Two bosons on a ring with a barrier

Two bosons (ħ = m = 1) move in the continuum on a ring of circumference 8, with −4 ≤ x ≤ 4, in the potential v(x) = 0.2χ[−0.5, 0.5], where χ is 1 on its interval and 0 elsewhere. They have the Rydberg-dressed repulsion w(r) = 1/[1 + (r/2)⁶] along the chord r = (8/π)|sin(πΔx/8)|. E is the lowest level without flux. What does a flux Φ of half a quantum do?

Bounds, including those on w and one-particle levels, are rounded outwards (lower ones down, upper ones up). Gaps come from the printed numbers.

The lowest one-particle levels are:
Φ | orbital | free wavenumber | energy to first order in v | certified at least
0 | 1 | 0 | 0 + 0.025 | 0.020
0 | 2, 3 | ±(1/4)π | 0.308 + 0.025 ± 0.023 | 0.310, 0.356
0 | 4, 5 | ±(1/2)π | 1.234 + 0.025 ± 0.016 | 1.242, 1.276
½ | 1, 2 | ±(1/8)π | 0.077 + 0.025 ± 0.024 | 0.077, 0.121
Dropping w gives E ≥ 2 × 0.020 = 0.040, and w ≥ w(8/π) ≥ 0.190 raises that to 0.230.

A preliminary trial state gives E ≤ 0.53. Bazley's inequality w ≥ P[P(w + c)⁻¹P]⁻¹P − c holds for any projection P and shift c > 0. If P keeps the orbital products with energy under the cutoff 0.53 + c, all others stay at or above 0.53, and a finite matrix gives the bound. For the orbitals (1,1) alone, ⟨w⟩ ≈ 0.636 would become 1/1.980 − 0.05 ≈ 0.455 at c = 0.05. The cutoff 0.58 keeps (1,1), (1,2) and (1,3), where 1/(w + 0.05) ≈ [[1.980, 0, −0.205], [0, 1.223, 0], [−0.205, 0, 1.296]]. From unrounded entries and orbital energies, H becomes [[0.5046, 0, 0.0814], [0, 1.0993, 0], [0.0814, 0, 1.1112]], which gives 0.493. The final trial state's main configurations in the first eight orbitals have these uncertified weights.
orbitals | energy | in that matrix's lowest state | in the final trial state
(1,1) | 2 × 0.020 = 0.040 | 0.9829 | 0.8234
(2,2) | 2 × 0.310 = 0.620 | left out | 0.0987
(3,3) | 2 × 0.356 = 0.712 | left out | 0.0632
(1,3) | 0.020 + 0.356 = 0.376 | 0.0171 | 0.0132
(4,4) | 2 × 1.242 = 2.484 | left out | 0.0008
(5,5) | 2 × 1.276 = 2.552 | left out | 0.0007
all others | – | under 0.0005 | under 0.0005

Rayleigh–Ritz gives upper bounds, and gaps are relative to w's effect, 0.489.
c | cutoff | states | lower | upper | gap | time
0.05 | 0.58 | 3 | 0.49 | 0.68 | 39% | 30 ms
1 | 1.53 | 8 | 0.5263 | 0.5329 | 1.3% | 30 ms
3 | 3.53 | 21 | 0.52882 | 0.52899 | 0.035% | 40 ms
10 | 10.53 | 56 | 0.5288856 | 0.5288885 | 0.00059% | 40 ms
So 0.5288856 ≤ E ≤ 0.5288885. The trial state has ⟨w⟩ ≈ 0.380 and largest natural occupations 1.668, 0.197, 0.132, 0.002.

The same method encloses the other state.
state | bound without w | main orbitals and weight | lower | upper | minus E
lowest level at Φ = ½ | 0.154 | (1,1), 48% | 0.6596116 | 0.6596141 | [0.1307231, 0.1307285]
The flux raises the ground state by between 0.1307231 and 0.1307285.

Other repulsions give:
w | ground state at Φ = 0 | at Φ = ½ | shift
0.1/[1 + (r/2)⁶] | [0.10299, 0.10300] | [0.22664, 0.22665] | [0.12364, 0.12366]
0.25/[1 + (r/2)⁶] | [0.18937, 0.18938] | [0.32111, 0.32112] | [0.13173, 0.13175]
0.5/[1 + (r/2)⁶] | [0.31745, 0.31746] | [0.45187, 0.45188] | [0.13441, 0.13443]
1.5/[1 + (r/2)⁶] | [0.70522, 0.70523] | [0.83288, 0.83289] | [0.12765, 0.12767]